Two-dimensional H in a trap and in an electric field of 10: a lower bound from the local energy, built term by term

An electron moves in the xz plane at distance r from a nucleus of charge 1 fixed at the origin. A harmonic trap of frequency 5 is centred on the origin. An electric field of 10 is parallel to z. E is the ground-state energy. In atomic units
  H = −∇²/2 + V, with V = −1/r + 10z + 25r²/2.
A large variational calculation gives E ≈ −0.68699 (computed). The task is to prove a lower bound without a basis set.

The configurations are |z| ≤ r. The lowest state is unique and has no nodes, so it is a function of r and z. With Δ = ∇²,
  |∇r|² = 1, |∇z|² = 1, ∇r·∇z = z/r, Δr = 1/r, Δz = 0.

The local energy of φ = exp(−S) is
  W = Hφ/φ = V + ΔS/2 − |∇S|²/2.
For any state ψ of this form, integration by parts gives ⟨ψ|H − W|ψ⟩ = ∫|∇ψ − ψ∇φ/φ|²/2 ≥ 0, so E ≥ inf W (Barta's inequality). Here S must be finite inside the region. It may have cusps, but no kink across a line, which would add a delta function to W. W is concave in the coefficients of S, so optimizing them is a convex problem with one constraint for each configuration, and only a few constraints are active. Adding a multiple of f to S changes W at the rate Δf/2 − ∇S·∇f. It can raise the best bound by at most its coefficient times the sum of these rates, weighted by the active constraints' Lagrange multipliers. Limits are for ε → 0⁺. Where W diverges, the constraint is that its leading coefficient is not negative, and the rates are those of that coefficient. The rates use the printed coefficients. Multipliers and optimized values are only computed. The multipliers add up to 1, apart from those where W diverges, and negligible ones are left out. “Proved” means that W ≥ the bound, with its denominators cleared, was verified rigorously for all configurations by Bernstein subdivision. Proved bounds are rounded down, and the gaps and their percentages come from the bounds and E as printed.

Start with S = αr + βz, for which
  W = (α − 2)/(2r) − α²/2 − β²/2 − αβz/r + 10z + 25r²/2.
With β = 0.9 and α = 2.3, E ≥ −2.62 is proved, which leaves a gap of 1.9 to the computed E.
At the optimum, the active constraints are:
  (1) r = 0.44, z = −0.44 (along −z): W = −α²/2 + αβ − β²/2 + 25α/22 − 2339/550, multiplier 0.7
  (2) r = 0.123, z = 0.123 (along +z): multiplier 0.3
Constraint (1) lies on r = ℓ, z = −ℓ for some ℓ, where
  W = (α − 2)/(2ℓ) − (α − β)²/2 − 10ℓ + 25ℓ²/2.

Each new term comes from a scan of simple ones, with constants sized from the variational wave function. Every candidate in turn is added, with all the coefficients roughly optimized, and one is picked by how much of the gap it closes, with a penalty for a long Δf. The other candidates shown are sampled afterwards, favouring those that gain, but leaving out any that beat it or nearly tie. Pairs of the candidates shown are tried too, though some may be skipped. A pair is kept only if it looks clearly better than those tried that include the term picked and have no tiny coefficient. The search also tries dropping a term that it added earlier, or changing any constant in it. These tries are reported only when they are adopted.

Round 1. About 40 candidates are tried for a term γf, including these:
  f = ln(0.1 + z²), Δf = 2/(0.1 + z²) − 4z²/(0.1 + z²)².
  f = rz, Δf = 3z/r.
  f = ln(0.5 + r²), Δf = 8/(1 + 2r²)².
  f = z/(0.05 + r²), Δf = 8r²z/(0.05 + r²)³ − 8z/(0.05 + r²)².
  f = r², Δf = 4.
  f = ln(0.2 + r²), Δf = 20/(1 + 5r²)².
With all the coefficients optimized again:
  f | rates at (1), (2) | weighted sum | best γ | bound
  ln(0.1 + z²) | −5.3, −0.43 | −3.8 | −0.056 | −2.36
  rz | −0.27, 0.71 | 0.024 | no gain (meaning under about 1% of what is left to gain)
  ln(0.5 + r²) | 0.30, 2.2 | 0.87 | 0.78 | −2.18
  z/(0.05 + r²) | 2.7, −120 | −34 | −0.020 | −2.22
  r² | 0.77, 1.2 | 0.90 | 1.1 | −1.95
  ln(0.2 + r²) | −0.55, 5.0 | 1.1 | 0.29 | −2.34
Keep r², so that S = αr + βz + γr².
With γ = 1, β = 1.05 and α = 2.1, E ≥ −1.99 is proved, which leaves a gap of 1.3.
At the optimum, the active constraints are:
  (1) r = 0.62, z = −0.62 (along −z): multiplier 0.58
  (2) r = 0.09, z = 0.09 (along +z): multiplier 0.42
Constraint (2) lies on r = ℓ, z = ℓ for some ℓ, where
  W = (α − 2)/(2ℓ) + 2γ + 10ℓ + 25ℓ²/2 − (α + β + 2γℓ)²/2.

Round 2. About 40 candidates are tried for a term δf, including these:
  f = z³/(1 + r)³, Δf = 6z/(1 + r)³ − 21z³/(r(1 + r)⁴) + 12z³/(1 + r)⁵.
  f = 1/(2 + r − z), Δf = −1/(r(2 + r − z)²) + 4/(2 + r − z)³ − 4z/(r(2 + r − z)³).
  f = 1/(0.2 + r − z), Δf = −1/(r(0.2 + r − z)²) + 4/(0.2 + r − z)³ − 4z/(r(0.2 + r − z)³).
  f = ln(0.2 + r² − z²), Δf = 2/(0.2 + r² − z²) − 4r²/(0.2 + r² − z²)² + 4z²/(0.2 + r² − z²)².
  f = z/(0.2 + r²), Δf = −200z/(1 + 5r²)³.
  f = r² − z², Δf = 2.
  f = z²/(0.1 + r), Δf = 2/(0.1 + r) − 5z²/(r(0.1 + r)²) + 2z²/(0.1 + r)³.
With all the coefficients optimized again:
  f | rates at (1), (2) | weighted sum | best δ | bound
  z³/(1 + r)³ | 0.40, 0.094 | 0.27 | 1.8 | −1.60
  1/(2 + r − z) | 0.48, −1.4 | −0.31 | −3.3 | −1.04
  1/(0.2 + r − z) | 3.2, −140 | −57 | −0.013 | −1.57
  ln(0.2 + r² − z²) | 5, 5 | 5 | 0.083 | −1.72
  z/(0.2 + r²) | 1.2, −23 | −9.0 | −0.10 | −1.23
  r² − z² | 1, 1 | 1 | 0.41 | −1.62
  z²/(0.1 + r) | −2.8, −2.2 | −2.5 | −0.20 | −1.53
Keep 1/(2 + r − z), so that S = αr + βz + γr² + δ/(2 + r − z).
With δ = −3.3, γ = 1.7, β = 1.81 and α = 1.18, E ≥ −1.06 is proved, which leaves a gap of 0.37.
At the optimum, the active constraints are:
  (1) r = 0.364, z = −0.068 (at 101° to +z): multiplier 0.72
  (2) r = 0.54, z = −0.54 (along −z): multiplier 0.28
  (3) r = ε, z = ε (at the origin, along +z): εW → α/2 − δ/8 − 1, multiplier 2.5

Round 3. About 40 candidates are tried for a term ηf, including these:
  f = r²/(1 + r), Δf = 4/(1 + r) − 5r/(1 + r)² + 2r²/(1 + r)³.
  f = z²/r, Δf = 2/r − 3z²/r³.
  f = r² − z².
  f = z³/(0.3 + r)², Δf = 6z/(0.3 + r)² − 14z³/(r(0.3 + r)³) + 6z³/(0.3 + r)⁴.
With all the coefficients optimized again:
  f | rates at (1), (2), (3) | weighted sum | best η | bound
  r²/(1 + r) | −0.24, −0.29, 0 | −0.25 | −1.0 | −0.86
  z²/r | 2.96, −2.83, −0.5 | 0.089 | no gain
  r² − z² | −1.1, 1, 0 | −0.51 | −0.31 | −0.92
  z³/(0.3 + r)² | −0.475, 1.55, 0 | 0.092 | no gain
Keep r²/(1 + r), so that S = αr + βz + γr² + δ/(2 + r − z) + ηr²/(1 + r).
With η = −1, δ = −4.2, γ = 2.45, β = 1.9 and α = 0.966, E ≥ −0.858 is proved, which leaves a gap of 0.17.
At the optimum, the active constraints are:
  (1) r = 0.543, z = −0.315 (at 125° to +z): multiplier 0.61
  (2) r = 0.097, z = 0.005 (at 87° to +z): multiplier 0.39

Round 4. About 35 candidates are tried for a term ζf, including these:
  f = ln(0.2 + r² − z²).
  f = 1/(0.2 + r − z).
  f = z²/r.
  f = z³/r², Δf = 6z/r² − 8z³/r⁴.
  f = r² − z².
  f = z/(1 + r), Δf = 2z/(1 + r)³ − 3z/(r(1 + r)²).
With all the coefficients optimized again:
  f | rates at (1), (2) | weighted sum | best ζ | bound
  ln(0.2 + r² − z²) | −6.5, 2.3 | −3.1 | −0.028 | −0.819
  1/(0.2 + r − z) | 4.9, 30 | 15 | 0.00061 | −0.848
  z²/r | 1.1, 10 | 4.6 | 0.011 | −0.828
  z³/r² | −2.2, 1.6 | −0.72 | −0.0062 | −0.852
  r² − z² | −1.6, 0.57 | −0.75 | −0.13 | −0.817
  z/(1 + r) | 0.36, −1.0 | −0.17 | −0.78 | −0.739
Keep z/(1 + r), so that S = αr + βz + γr² + δ/(2 + r − z) + ηr²/(1 + r) + ζz/(1 + r).
With ζ = −0.8, η = −1.3, δ = −1.9, γ = 2.414, β = 2.197 and α = 1.538, E ≥ −0.741 is proved, which leaves a gap of 0.054.

In all, S = 1.538r + 2.197z + 2.414r² − 1.9/(2 + r − z) − 1.3r²/(1 + r) − 0.8z/(1 + r)
gives E ≥ −0.741. The gap is 2.8% of the first one. Optimized, all the terms give −0.739, and leaving out one that was added earlier would give:
  without r²: −1.69
  without 1/(2 + r − z): −0.854
  without r²/(1 + r): −1.04